Replacing the long-range repulsion in a 12-dot piece of the square lattice by a short-range lower bound

The dots, with one orbital each, lie on a square grid:

 1   2
 3   4   5   6   7
     8   9  10  11
        12

The 15 nearest-neighbour bonds are 1–2, 3–4–5–6–7, 8–9–10–11, 1–3, 2–4, 4–8, 5–9, 6–10, 7–11 and 9–12. The Hamiltonian is H = −t Σ hᵢⱼ + U Σ nᵢ↑nᵢ↓ + Σ Vᵢⱼnᵢnⱼ, where hᵢⱼ = Σσ (c†ᵢσ cⱼσ + h.c.) hops along a bond. Here t = 1 and U = 6, so energies are in units of t. The last sum has each pair of dots once. At r spacings apart, Vᵢⱼ is 3/r rounded to 0.01.

E₀ is the lowest energy of this finite extended Hubbard model with four electrons. How much of the repulsion can a short-range model keep, while staying below it as an operator?

Bounds are rounded outwards (lower ones down, upper ones up), and the uniform repulsion W is rounded down. Errors come from the printed numbers.

Up to one-body terms the repulsion is ½Σᵢⱼ Vᵢⱼnᵢnⱼ, with Vᵢᵢ = U. Some of its rows are:
dot 1: 6.00, 3.00, 3.00, 2.12, 1.34, 0.95, 0.73, 1.34, 1.06, 0.83, 0.67, 0.83
dot 2: 3.00, 6.00, 2.12, 3.00, 2.12, 1.34, 0.95, 1.50, 1.34, 1.06, 0.83, 0.95
dot 3: 3.00, 2.12, 6.00, 3.00, 1.50, 1.00, 0.75, 2.12, 1.34, 0.95, 0.73, 1.06
dot 4: 2.12, 3.00, 3.00, 6.00, 3.00, 1.50, 1.00, 3.00, 2.12, 1.34, 0.95, 1.34
dot 5: 1.34, 2.12, 1.50, 3.00, 6.00, 3.00, 1.50, 2.12, 3.00, 2.12, 1.34, 1.50
dot 6: 0.95, 1.34, 1.00, 1.50, 3.00, 6.00, 3.00, 1.34, 2.12, 3.00, 2.12, 1.34

Put xᵢ = nᵢ − ρᵢ, with ρ = (0.54, 0.34, 0.39, 0.39, 0.18, 0.26, 0.44, 0.21, 0.32, 0.31, 0.43, 0.19) rounded from the density of H's numerical ground state, so that Σxᵢ = 0; all eigenvalues below are on such neutral vectors. If V − W is positive semidefinite on them, dropping ½x·(V − W)x can only lower the energy. This is Onsager's argument, and it leaves the repulsion W and a one-body potential. The simpler model's ground state, tried in the full H, also gives an upper bound. A uniform on-site W can be as large as V's least eigenvalue, 1.672, whose charge pattern is (0.07, −0.09, −0.10, 0.36, −0.44, 0.40, −0.21, −0.23, 0.44, −0.38, 0.23, −0.06). With W = 1.67, the dropped term's mean in H's numerical ground state is spread over V's eigenvectors as follows.

eigenvalue v | ⟨x²⟩ along it | ½(v − 1.67)⟨x²⟩
1.672 | 0.2971 | 0.0003
2.027 | 0.3966 | 0.071
2.378 | 0.3357 | 0.119
2.688 | 0.2849 | 0.145
2.995 | 0.2801 | 0.186
3.632 | 0.2914 | 0.286
3.697 | 0.2693 | 0.273
4.376 | 0.2160 | 0.292
5.422 | 0.1820 | 0.341
7.304 | 0.1317 | 0.371
10.587 | 0.0553 | 0.247

A small semidefinite program then chooses, for each of three ranges, a W that is positive semidefinite on neutral vectors and makes that mean nearly least, and V − W ⪰ 0 is checked exactly after rounding. The longest-ranged W is not shown. The table has each entry where some W isn't 0.

dot or pair | V | W on-site | W up to one bond
1 | 6.00 | 1.91 | 4.02
2 | 6.00 | 2.48 | 3.09
3 | 6.00 | 2.67 | 3.79
4 | 6.00 | 0.96 | 2.95
5 | 6.00 | 1.99 | 2.92
6 | 6.00 | 0.91 | 3.00
7 | 6.00 | 2.68 | 4.46
8 | 6.00 | 2.75 | 2.37
9 | 6.00 | 1.24 | 3.48
10 | 6.00 | 1.69 | 2.66
11 | 6.00 | 1.92 | 4.30
12 | 6.00 | 3.77 | 3.51
1–2 | 3.00 | 0 | 0.76
1–3 | 3.00 | 0 | 1.13
2–4 | 3.00 | 0 | 0.49
3–4 | 3.00 | 0 | 0.59
4–5 | 3.00 | 0 | 0.67
4–8 | 3.00 | 0 | 0.40
5–6 | 3.00 | 0 | 0.69
5–9 | 3.00 | 0 | 0.73
6–7 | 3.00 | 0 | 0.90
6–10 | 3.00 | 0 | 0.16
7–11 | 3.00 | 0 | 1.48
8–9 | 3.00 | 0 | 0.71
9–10 | 3.00 | 0 | 0.69
9–12 | 3.00 | 0 | 1.18
10–11 | 3.00 | 0 | 0.65

Each interacting model's energy is certified by Cholesky factorization in every spin sector, in about 2.3 s. The best determinant found, which breaks spin symmetry with |n↑ − n↓| up to 0.49, gives 1.058, which is 0.479 above the last row's upper bound. Errors are measured from that bound, as shares of this correlation energy.

W | largest eigenvalue of V − W | dropped term's mean in H's state | Σ⟨nᵢ↑nᵢ↓⟩ in the simpler model | E₀ ≥ | E₀ ≤ | lower bound's error
none (Hartree) | 10.59 | 4.619 | 0.58 | −5.005 | 5.369 | 1166%
uniform on-site | 8.92 | 2.331 | 0.19 | −2.122 | 1.384 | 564%
on-site | 8.64 | 1.846 | 0.20 | −1.600 | 1.108 | 455%
up to one bond | 5.60 | 0.696 | 0.11 | −0.193 | 0.683 | 161%
up to two bonds | 1.89 | 0.209 | 0.11 | 0.359 | 0.591 | 46%
all of V | 0.00 | 0.000 | 0.11 | 0.578 | 0.579 | –

Cutting V off in the fluctuations x, while keeping the one-body potential, isn't safe. Taking U alone or U and the bonds' Vᵢⱼ as W leaves least eigenvalues of −4.33 and −3.60 in V − W, and gives energies of about 3.965 and 0.987, both above E₀.